Relaxation rate of a birth–death process with stimulated and spontaneous emission

A count n = 0, 1, 2, … rises by one at rate b(n) = 0.5(n + 1) (stimulated and spontaneous emission) and falls by one at rate d(n) = 2n + 40n/(n² + 4) (decay + substrate-inhibited removal). Bound the generator's gap Δ, with no cut-off on n.

Bounds are rounded outwards (lower ones down, upper ones up), and the constant B in Hardy's inequality is rounded up. Percentages come from the printed bounds.

For any observable f, the differences f(n+1) − f(n) decay under a tridiagonal matrix whose row n is −d(n), a(n) = b(n) + d(n+1), −b(n+1). Constants drop out, so its lowest level is Δ. A positive trial vector with successive ratios v(n) gives Chen's Barta-type bound Δ ≥ inf κ(n), κ = a(n) − d(n)/v(n−1) − b(n+1)v(n).
With v = 1, κ = (3n⁴ + 6n³ − 53n² − 56n + 380)/[2(n² + 2n + 5)(n² + 4)], and runs 9.5, 3.5, 19/26, 7/26, 23/58, 35/58, …. Its least value is at n = 3, so Δ ≥ 7/26.
With v = 7/3, κ = (20n⁵ + 47n⁴ + 1154n³ + 463n² + 3576n + 6860)/[42(n² + 2n + 5)(n² + 4)], and runs 49/6, 101/14, 473/78, 5.639, 5.539, 5.592, 5.735, …. Its least value is at n = 4, so Δ ≥ 5.53.

From π(n+1)/π(n) = b(n)/d(n+1), the equilibrium π runs 0.949, 0.047, 0.0034, …, with median 0. Hardy's inequality gives Δ ≥ 1/(4B), where B is the largest product of a tail's probability and the resistance Σ1/(πb) between it and the median. From the unrounded π, the largest is 0.05121 × 2.108 for n ≥ 1. So Δ ≥ 1/(4 × 0.108) ≥ 2.31.

To force κ ≥ x, take p(n) = b(n+1)v(n) from the pivots p(n) = a(n) − x − b(n)d(n)/p(n−1). Long values of b, d and a are shown to five digits, but used unrounded:
n | b | d | a | p at x = 6.5, rounded down | at 6.6, up
0 | 0.5 | 0 | 10.5 | 4 | 3.9
1 | 1 | 10 | 15 | 6 | 5.84
2 | 1.5 | 14 | 435/26 | 6.73 | 6.54
3 | 2 | 198/13 | 18 | 6.97 | 6.75
4 | 2.5 | 16 | 1125/58 | 7.15 | 6.88
5 | 3 | 490/29 | 21 | 7.41 | 7.04
6 | 3.5 | 18 | 2415/106 | 7.78 | 7.24
7 | 4 | 1022/53 | 420/17 | 8.29 | 7.46
8 | 4.5 | 352/17 | 909/34 | 8.99 | 7.65
9 | 5 | 378/17 | 375/13 | – | 7.72
10 | 5.5 | 310/13 | 31.02 | – | 7.44
11 | 6 | 25.52 | 1230/37 | – | 6.07
12 | 6.5 | 1008/37 | 35.506 | – | −0.267
As p(8) ≥ (7/4)b(9), continue with v = 7/4. Then κ(9 + j) − 6.5 ≥ (27j⁵ + 947j⁴ + 12781j³ + 78673j² + 186572j + 7560)/[56(j² + 20j + 104)(j² + 18j + 85)] ≥ 0, so Δ ≥ 6.5. The pivot −0.267 shows that a finite block has a level at or below 6.6, so Δ ≤ 6.6.

The same two tests, with x optimized:
pivots kept | tail v | Δ ≥ | Δ ≤ | width over the best upper bound | seconds
3 | 23/10 | 5.54 | 8.20 | 40% | 0.1
6 | 17/8 | 5.81 | 7.24 | 22% | 0.2
9 | 7/4 | 6.515 | 6.77 | 3.9% | 0.2
11 | 14/9 | 6.563 | 6.641 | 1.2% | 0.1
14 | 11/8 | 6.57381 | 6.5836 | 0.15% | 0.1
17 | 9/7 | 6.57436 | 6.57525 | 0.014% | 0.1
20 | 11/9 | 6.57439 | 6.57446 | 0.0011% | 0.1

So 6.57439 ≤ Δ ≤ 6.57446, a width of 0.0011% of the upper bound. Hardy reaches 35% of that bound, and v = 7/3 reaches 84%. The test function n has ⟨b⟩/Var n ≈ 0.528/0.0618, about 1.30 times that bound (uncertified).